Inner projections for two particles on a 3-sphere, with Rydberg-dressed repulsion

Two spin-½ fermions on the surface of a 3-sphere in ℝ⁴ have H = −½(∇₁² + ∇₂²) + V, with V = 20/(1 + r⁶) along the chord r, for unit radius. E is the lowest level of symmetry ¹Fᵉ, whose states are functions of r times (ζ₁z₂ − ζ₂z₁)(ζ₁² − ζ₂²), with ζ = x + iy.

Bounds are rounded outwards (lower ones down, upper ones up). Gaps come from the printed numbers.

Write the state as f(r) times the free state with orbital momenta 1 and 3. On f, H = 9 + K + V, and means ⟨…⟩ have the weight r⁶(4 − r²)^(5/2) on [0, 2]. Here Krᵏ = ¼k(k + 12) rᵏ − k(k + 5) rᵏ⁻², so Kr² = −14 + 7r² and Kr³ = −24r + (45/4)r³. Its levels are 0, 7, 16, … ⟨Krᵏ⟩ = 0 and ⟨r⟩ = μ = (65536/15015)/π ≈ 1.389328 give ⟨r²⟩ = 2, ⟨r³⟩ = (32/15)μ, ⟨r⁴⟩ = 9/2, ⟨r⁵⟩ = (256/51)μ, ⟨r⁶⟩ = 11, ⟨r⁷⟩ = (4096/323)μ, ⟨r⁸⟩ = 143/5, ⟨r⁹⟩ = (32768/969)μ, ⟨r¹⁰⟩ = 78, ⟨r¹¹⟩ = (2097152/22287)μ and ⟨r¹²⟩ = 221.

Schwarz's inequality gives V ≥ |g⟩⟨g|/⟨g²/V⟩ for any g. Choosing g = (K − ε)f makes this weaker repulsion solvable: it lifts as many of K's levels above ε as the quadratic form G = ⟨fg⟩ + ⟨g²/V⟩ has negative directions. Try f = 1, with Kf = 0 and 1/V = (1 + r⁶)/20:
⟨(1 + r⁶)f²⟩ = ⟨1 + r⁶⟩ = 1 + 11 = 12.
So G = (3/5)ε² − ε, negative from 0 to 1.667. Hence E − 9 ≥ 1.666.

At ε = 2.633, one level must be lifted:
f = 1 − 7.5r² + 1.6r³
g = 102.367 − 38.4r − 32.7525r² + 13.7872r³
⟨fg⟩ ≈ ⟨102.367 − 38.4r − 800.505r² + 465.5744r³ + 184.20375r⁴ − 155.808r⁵ + 22.05952r⁶⟩ ≈ −187.092
⟨g²/V⟩ ≈ ⟨523.95013 − 393.08928r − 261.54952r² + 266.90503r³ + 0.69346481r⁴ − 45.156527r⁵ + 533.45448r⁶ − 393.08928r⁷ − 261.54952r⁸ + 266.90503r⁹ + 0.69346481r¹⁰ − 45.156527r¹¹ + 9.5043442r¹²⟩ ≈ 186.999.
G ≈ −0.093 < 0, so E − 9 ≥ 2.633. Bazley's projection on 1, 2, 4, 8 and 16 of K's eigenfunctions gives 1.666, 2.566, 2.6383, 2.646042 and 2.646110636.

Building f from the first n of 1, r², r³, …, with Rayleigh–Ritz in the same, encloses E − 9. Gaps are relative to V's shift of this level, about 2.65.
n | lower | upper | gap | time
2 | 2.566 | 2.655 | 3.4% | 10 ms
3 | 2.633 | 2.650 | 0.64% | 10 ms
4 | 2.6398 | 2.6467 | 0.26% | 20 ms
6 | 2.64554 | 2.64616 | 0.023% | 30 ms
8 | 2.646060 | 2.646114 | 0.0020% | 40 ms
12 | 2.64611023 | 2.64611066 | 1.6×10⁻⁵% | 80 ms
16 | 2.6461106384 | 2.6461106439 | 2.1×10⁻⁷% | 0.15 s
So 11.6461106384 ≤ E ≤ 11.6461106439.